Ground-state bootstrap of two coupled Kerr oscillators with three-photon driving

Bosonic modes a and b have, with no cut-off on the number of quanta,
  H = a†²a² + a†a + 0.5(a†³ + a³) + b†²b² + b†b + 0.5(b†³ + b³) − (a†b† + ab).
Bound its lowest eigenvalue E₀ on both sides.

Bounds, including derived ones, are rounded outwards (lower ones down, upper ones up). Widths and growth factors come from the printed numbers, and keep two significant digits.

H conserves a†a − b†b modulo 3. Means are taken in a ground state, averaged over all phase rotations that fix H, (a, b) → (b, a) and complex conjugation, so they are real. The equations of motion are
  [a, H] = 2a†a² + 1.5a†² + a − b†
  [b, H] = 2b†b² + 1.5b†² − a† + b
Stationarity, ⟨[O, H]⟩ = 0, gives
  O = ab: 2⟨a†a²b⟩ + 2⟨b†ab²⟩ + 1.5⟨b†a²⟩ + 1.5⟨b†²a⟩ − ⟨a†a⟩ + 2⟨ab⟩ − ⟨b†b⟩ − 1 = 0
  O = a³: 6⟨a†a⁴⟩ + 4.5⟨a†²a²⟩ + 9⟨a³⟩ − 3⟨b†a²⟩ + 9⟨a†a⟩ + 3 = 0
  O = b³: 6⟨b†b⁴⟩ + 4.5⟨b†²b²⟩ − 3⟨b†²a⟩ + 9⟨b³⟩ + 9⟨b†b⟩ + 3 = 0
No operator lowers the ground energy, so ⟨O†[H, O]⟩ ≥ 0:
  O = a: −2⟨a†²a²⟩ − 1.5⟨a³⟩ − ⟨a†a⟩ + ⟨ab⟩ ≥ 0
  O = a†: 2⟨a†²a²⟩ + 1.5⟨a³⟩ + 5⟨a†a⟩ − ⟨ab⟩ + 1 ≥ 0
  O = a†a: −4.5⟨a³⟩ + ⟨ab⟩ ≥ 0
  O = a†b: 2⟨a†²b†a²b⟩ − 2⟨a†b†²ab²⟩ + 1.5⟨b†a³b⟩ − 1.5⟨a†ab³⟩ + ⟨a†a²b⟩ + 4⟨a†b†ab⟩ − ⟨b†ab²⟩ − 2⟨b†²b²⟩ − 1.5⟨b³⟩ + 2⟨ab⟩ ≥ 0

For a short certificate, H equals −1.7 + Σ v†Gv, where the positive pivots of G's Gaussian elimination show that it is a sum of squares:
  v = (ab, b†b, a†a, 1), G = [0.459, 0, 0, −0.595; 0, 0.243, −0.2295, −0.0405; 0, −0.2295, 0.22, 0.035; −0.595, −0.0405, 0.035, 0.8175], pivots ≈ 0.46, 0.24, 0.0033, 0.036
    v†Gv = 0.22a†²a² + 0.243b†²b² + 0.29a†a − 0.595(a†b† + ab) + 0.162b†b + 0.8175
  v = (a², b†², b, a†), G = [0.78, 0, 0, 0.5; 0, 0.00575, 0.049, −0.032; 0, 0.049, 0.461, −0.299; 0.5, −0.032, −0.299, 0.517], pivots ≈ 0.78, 0.0058, 0.043, 0.0025
    v†Gv = 0.78a†²a² + 0.00575b†²b² + 0.5(a†³ + a³) − 0.032(a†b² + b†²a) + 0.049(b†³ + b³) + 0.517a†a − 0.299(a†b† + ab) + 0.484b†b + 0.5285
  v = (b², a, b†), G = [0.75125, 0.032, 0.451; 0.032, 0.193, −0.106; 0.451, −0.106, 0.354], pivots ≈ 0.75, 0.19, 0.0014
    v†Gv = 0.75125b†²b² + 0.032(a†b² + b†²a) + 0.451(b†³ + b³) + 0.193a†a − 0.106(a†b† + ab) + 0.354b†b + 0.354
So E₀ ≥ −1.7.

By themselves, squares O†O with O above degree 2 add nothing, since their leading terms can't cancel. They count in the rows that impose both ⟨O†O⟩ ≥ 0 and ⟨O†[H, O]⟩ ≥ 0. The table has the least and greatest ⟨H⟩ that the constraints allow, for all O up to a degree, from exactly checked semidefinite duals. The width between them is relative to 0.876, the best upper bound's gain over the best coherent state, whose energy is about −0.211.

constraints | free moments | lower | upper | width | seconds
squares only | 8 | −1.521 | none | — | 0.03
both, degree 2 | 12 | −1.521 | −0.579 | 1.1 | 0.07
both, degree 3 | 29 | −1.099 | −0.765 | 0.38 | 0.2
both, degree 4 | 52 | −1.087162 | −1.069 | 0.021 | 0.8
both, degree 5 | 78 | −1.087109577 | −1.0871048 | 5.5×10⁻⁶ | 4
both, degree 6 | 121 | −1.087109556 | −1.087109555 | 1.1×10⁻⁹ | 29

A trial state with 30 oscillator states a mode gives E₀ ≤ −1.087109555. With constraints left out at degree 5, each bound's distance from the opposite end of the best interval, [−1.087109556, −1.087109555], grows by the factor in brackets:

restriction | lower | upper
O above degree 2 only annihilates | −1.179 (×4.2×10⁶) | −0.656 (×91000)
O above degree 2 has at most one creation operator | −1.08793 (×37000) | −0.995 (×19000)
no O above degree 2 mixes modes | −1.0927 (×2.5×10⁵) | −0.848 (×50000)
⟨O†[H, O]⟩ ≥ 0 only to degree 4, stationarity kept | −1.08710980 (×11) | −1.08681 (×63)
⟨O†O⟩ only to degree 4 | −1.0871121 (×120) | −1.087051 (×12)

With ⟨H⟩ at most the trial state's energy, the constraints bound other means, beside uncertified values.

mean of | certified at degree 5 | an optimum with squares only
a†a | [0.47258, 0.47259] | 0.82
a†²a² | [0.39139, 0.39140] | 0.70
a†b† + ab | [1.43304, 1.43305] | 2.34
a†b†ab | [0.55590, 0.55591] | 1.53

The best coherent state, rounded to a = −0.7 and b = −0.7, gives E₀ ≤ −0.205. On the Fock states |0, 0⟩, |0, 3⟩, |1, 1⟩, |2, 2⟩, |3, 0⟩,
  H = [0, 0.5√6, −1, 0, 0.5√6; 0.5√6, 9, 0, 0, 0; −1, 0, 2, −2, 0; 0, 0, −2, 8, 0; 0.5√6, 0, 0, 0, 9],
and the vector (1, −0.13, 0.44, 0.1, −0.13) gives E₀ ≤ −0.74. The ratio ⟨a†²a²⟩/⟨a†a⟩² is in [1.7524, 1.7526], so the quanta are bunched. The covariance of a†a and b†b is positive, in [0.33255, 0.33258].